A stack of four layers of electrons and holes

Fermions with the Coulomb interaction fill parallel planes, each with density 1/(πr_s²) and a neutralizing background in that plane, with no tunnelling. In Hartree units, we bound the ground-state energy per particle, ε, for d = 5, 10 and 20.

Layer | Height z | Charge | r_s | Flavours | Principal masses
1 | 0 | −1 | 6 | 1 | 1
2 | d | 1 | 10 | 2 | 1
3 | 3d | −1 | 15 | 2 | 1, 4
4 | 4d | −1 | 8 | 2 | 0.5

Bounds on ε are rounded outwards (lower ones down, upper ones up). Gaps and the trial's gain come from the printed numbers.

A layer with ν flavours has kinetic energy at least t = 1/(ν m r_s²), and its Fermi sea has the exchange energy −8/(3π√ν r_s), with m the masses' geometric mean and exchange reduced by the ellipse. From above, each layer is independently a sea, a polarized sea or a crystal (a polarized determinant of Gaussians on a triangular lattice). Let x be its share of the particles.

Layer | Share x | t | Exchange | Best state | Kinetic | Potential
1 | 400/833 | 0.0278 | −0.141 | crystal | 0.0352 | −0.1530
2 | 144/833 | 0.00500 | −0.0600 | crystal | 0.0173 | −0.0974
3 | 64/833 | 0.00111 | −0.0388 | crystal | 0.00657 | −0.0675
4 | 225/833 | 0.0156 | −0.0750 | crystal | 0.0394 | −0.1146
So Σxt = 0.0185 and ε ≤ −0.095.

From below (Onsager, Lieb–Narnhofer), smear each charge of layer i, and its background, over a ball of radius Rᵢ, and let zᵢⱼ be the layers' distances. By Newton's theorem that can only lower repulsion, and leaves attraction alone if Rᵢ + Rⱼ ≤ zᵢⱼ. The smeared energy is positive, once the self-energies 3x/(5R) are added. A sheet's potential is −2πn|z|, so unsmearing the backgrounds costs xᵢ⟨|zᵢⱼ + h − h′| − zᵢⱼ⟩/r_s,j² for each ordered pair of layers, h and h′ being heights in their balls. Within a layer that's 18xR/(35r_s²). For hollow shells 3/5 and 18/35 become 1/2 and 2/3.

d = 5 | 1 | 2 | 3 | 4
R | 3.01 | 1.99 | 8.01 | 7.96
R/r_s | 0.50 | 0.20 | 0.53 | 1.0
self-energy | 0.0957 | 0.0521 | 0.0058 | 0.0204
own background | 0.0206 | 0.0018 | 0.0014 | 0.0173
Opposite charges about touch for 1–2 (3.01 + 1.99 ≤ 5) and 2–3 (1.99 + 8.01 ≤ 10). The overlap 3–4 (8.01 + 7.96 > 5) costs 0.0021. So ε ≥ 0.0185 − 0.1740 − 0.0411 − 0.0021, which certifies −0.199.

d = 10 | 1 | 2 | 3 | 4
R | 5.2 | 4.8 | 11.3 | 8.3
R/r_s | 0.87 | 0.48 | 0.75 | 1.0
self-energy | 0.0554 | 0.0216 | 0.0041 | 0.0195
own background | 0.0357 | 0.0043 | 0.0020 | 0.0180
Opposite charges about touch for 1–2 (5.2 + 4.8 ≤ 10). The overlap 3–4 (11.3 + 8.3 > 10) costs 0.0006. So ε ≥ 0.0185 − 0.1006 − 0.0600 − 0.0006, which certifies −0.143.

d = 20 | 1 | 2 | 3 | 4
R | 6.5 | 10.8 | 15.9 | 8.6
R/r_s | 1.1 | 1.1 | 1.1 | 1.1
self-energy | 0.0443 | 0.0096 | 0.0029 | 0.0188
own background | 0.0446 | 0.0096 | 0.0028 | 0.0187
The overlap 3–4 costs less than 0.0001. So ε ≥ 0.0185 − 0.0756 − 0.0757 − 0.0001, which certifies −0.133.

ε ≥ | d = 5 | d = 10 | d = 20
equal shells | −0.215 (R = 2.5) | −0.147 (R = 5) | −0.144 (R = 6.2)
unequal shells | −0.183 | −0.143 | −0.139
unequal balls | −0.199 | −0.143 | −0.133
best gap/0.114, the trial's gain over Σxt | 77% | 42% | 33%